A massless particle in a linear potential with an exponential centre: local-energy bounds for a nonlocal operator

In the continuum in three dimensions (ħ = c = 1), H = |p| + V(r), where |p| = √(−∇²) and V = r − 10e^(−r). Bound the lowest level E for ℓ = 0, ℓ = 1 and ℓ = 3. Gaps are relative to the kinetic energy.

Bounds are rounded outwards (lower ones down, upper ones up). Gaps come from the printed numbers.

Dividing out r^ℓ turns each sector into the radial problem in D = 3 + 2ℓ dimensions. The kernel of |p| is negative off the diagonal, so Barta's inequality survives: E ≥ inf L, with L = V + (|p|ψ)/ψ, for any positive ψ. Take ψ = z^h Q(z), with z = a²/(a² + r²), h = (D + 1)/2 and a polynomial Q. Since z^h is the Poisson kernel, |p| acts on it by a derivative in a, and further derivatives give |p|z^(h+j) = z^h Tⱼ(z)/a, with T₀ = 2hz − 1 and Tⱼ₊₁ = Tⱼ + [Tⱼ/2 − (1 − z)(hTⱼ + zTⱼ′)]/(h + j). For each number of terms, a is chosen anew and linear programs choose Q, which is rounded to integers, and interval arithmetic proves each infimum. The tables show L at a few radii, the Ritz upper bound from the same functions, and the gap between the two bounds.

For ℓ = 0, D = 3, and the recursion starts with T₀ = −1 + 4z, T₁ = −1/4 − 2z + 6z², T₂ = −1/8 − z/2 − 3z² + 8z³ and T₃ = −5/64 − z/4 − 3z²/4 − 4z³ + 10z⁴.
- a = 0.5 and Q = 1 give L = V + (−2 + 8z) ≥ −4, tightest at r = 0. This ψ has ⟨|p|⟩ = 3 and ⟨V⟩ ≈ −6.3125.
- a = 0.5 and Q = 4 + z give L = V + (−17 + 56z + 24z²)/(2Q) ≥ −3.76, tightest at r ≈ 0.62.
- a = 0.4 and Q = 25 − 30z + 14z² give L = V + (−385 + 3060z − 4440z² + 2240z³)/(8Q) ≥ −3.418, tightest at r ≈ 0.57.
- a = 0.5 and Q = 4 + 226z − 691z² + 1036z³ − 794z⁴ + 250z⁵ give L ≥ −3.358, tightest at r ≈ 0, 0.24, 0.49 and 0.95.
- With four terms the search removed under 15% of the error, so no bound is listed.
terms | L(0.08) | L(0.25) | L(0.5) | L(1) | L(2.5) | lower | upper | gap | lower bound's time
1 | −3.35 | −3.14 | −3.57 | −3.08 | −0.01 | −4 | −3.312 | 23% | 5 ms
2 | −3.08 | −3.04 | −3.68 | −3.25 | −0.15 | −3.76 | −3.313 | 15% | 0.1 s
3 | −3.056 | −3.408 | −3.409 | −2.924 | 0.075 | −3.418 | −3.3167 | 3.4% | 0.2 s
6 | −3.040 | −3.355 | −3.356 | −3.356 | −3.066 | −3.358 | −3.3296 | 0.96% | 0.3 s
With up to eight terms Ritz reaches −3.3296, which leaves a gap of 0.96% of the kinetic energy, itself about 2.96.

For ℓ = 1, D = 5, and the recursion starts with T₀ = −1 + 6z, T₁ = −1/6 − 2z + 8z², T₂ = −1/16 − 3z/8 − 3z² + 10z³ and T₃ = −1/32 − 3z/20 − 3z²/5 − 4z³ + 12z⁴.
- a = 0.6 and Q = 1 give L = V + (−5 + 30z)/3 ≥ −1.77, tightest at r ≈ 0.84. This ψ has ⟨|p|⟩ = 25/6 and ⟨V⟩ ≈ −5.4348.
- a = 0.5 and Q = 20 − 34z + 19z² give L = V + (−745 + 8682z − 15792z² + 9120z³)/(24Q) ≥ −1.44, tightest at r ≈ 0.35 and 0.85.
- a = 0.6 and Q = 18 − 5z − 20z² + 17z³ give L = V + (−7895 + 59016z + 4704z² − 128640z³ + 97920z⁴)/(288Q) ≥ −1.379, tightest at r ≈ 0.41 and 0.78.
- a = 0.6 and Q = 31 + 450z − 1661z² + 2617z³ − 2011z⁴ + 620z⁵ give L ≥ −1.335, tightest at r ≈ 0.29, 0.53 and 0.98.
- With two terms the search removed under 15% of the error, so no bound is listed.
terms | L(0.12) | L(0.3) | L(0.6) | L(1.5) | L(3) | lower | upper | gap | lower bound's time
1 | −0.80 | −0.77 | −1.55 | −1.02 | 1.22 | −1.77 | −1.268 | 14% | 8 ms
3 | 0.34 | −1.37 | −1.34 | −0.79 | 1.36 | −1.44 | −1.315 | 3.4% | 0.2 s
4 | −0.774 | −1.298 | −1.360 | −0.725 | 1.404 | −1.379 | −1.3178 | 1.7% | 0.3 s
6 | −1.014 | −1.333 | −1.331 | −1.131 | 0.378 | −1.335 | −1.3203 | 0.40% | 0.4 s
With up to eight terms Ritz reaches −1.3203, which leaves a gap of 0.40% of the kinetic energy, itself about 3.69.

For ℓ = 3, D = 9, and the recursion starts with T₀ = −1 + 10z, T₁ = −1/10 − 2z + 12z², T₂ = −1/40 − z/4 − 3z² + 14z³ and T₃ = −1/112 − z/14 − 3z²/7 − 4z³ + 16z⁴.
- a = 0.8 and Q = 1 give L = V + (−5 + 50z)/4 ≥ 0.75, tightest at r ≈ 1.3. This ψ has ⟨|p|⟩ = 45/8 and ⟨V⟩ ≈ −4.0812.
- a = 0.8 and Q = 15 − 30z + 19z² give L = V + (−499 + 8210z − 16680z² + 10640z³)/(32Q) ≥ 1.312, tightest at r ≈ 0.65 and 1.3.
- a = 0.8 and Q = 49 − 113z + 100z² − 28z³ give L = V + (−799 + 13860z − 32880z² + 30240z³ − 8960z⁴)/(16Q) ≥ 1.337, tightest at r ≈ 0.66 and 1.2.
- a = 0.8 and Q = 76 − 131z − 99z² + 523z³ − 567z⁴ + 209z⁵ give L ≥ 1.3596, tightest at r ≈ 0.74 and 1.2.
- With two terms the search removed under 15% of the error, so no bound is listed.
terms | L(0.2) | L(0.5) | L(1) | L(2.5) | L(5) | lower | upper | gap | lower bound's time
1 | 2.53 | 2.17 | 0.95 | 1.59 | 3.99 | 0.75 | 1.544 | 18% | 8 ms
3 | 3.515 | 1.507 | 1.348 | 2.003 | 4.266 | 1.312 | 1.3744 | 1.4% | 0.2 s
4 | 2.324 | 1.446 | 1.355 | 2.042 | 4.293 | 1.337 | 1.3743 | 0.84% | 0.3 s
6 | 1.977 | 1.3702 | 1.3642 | 2.025 | 4.267 | 1.3596 | 1.3732 | 0.31% | 0.4 s
With up to eight terms Ritz reaches 1.3729, which leaves a gap of 0.30% of the kinetic energy, itself about 4.45.

The step from ℓ = 0 to ℓ = 1 is between 1.994 and 2.038.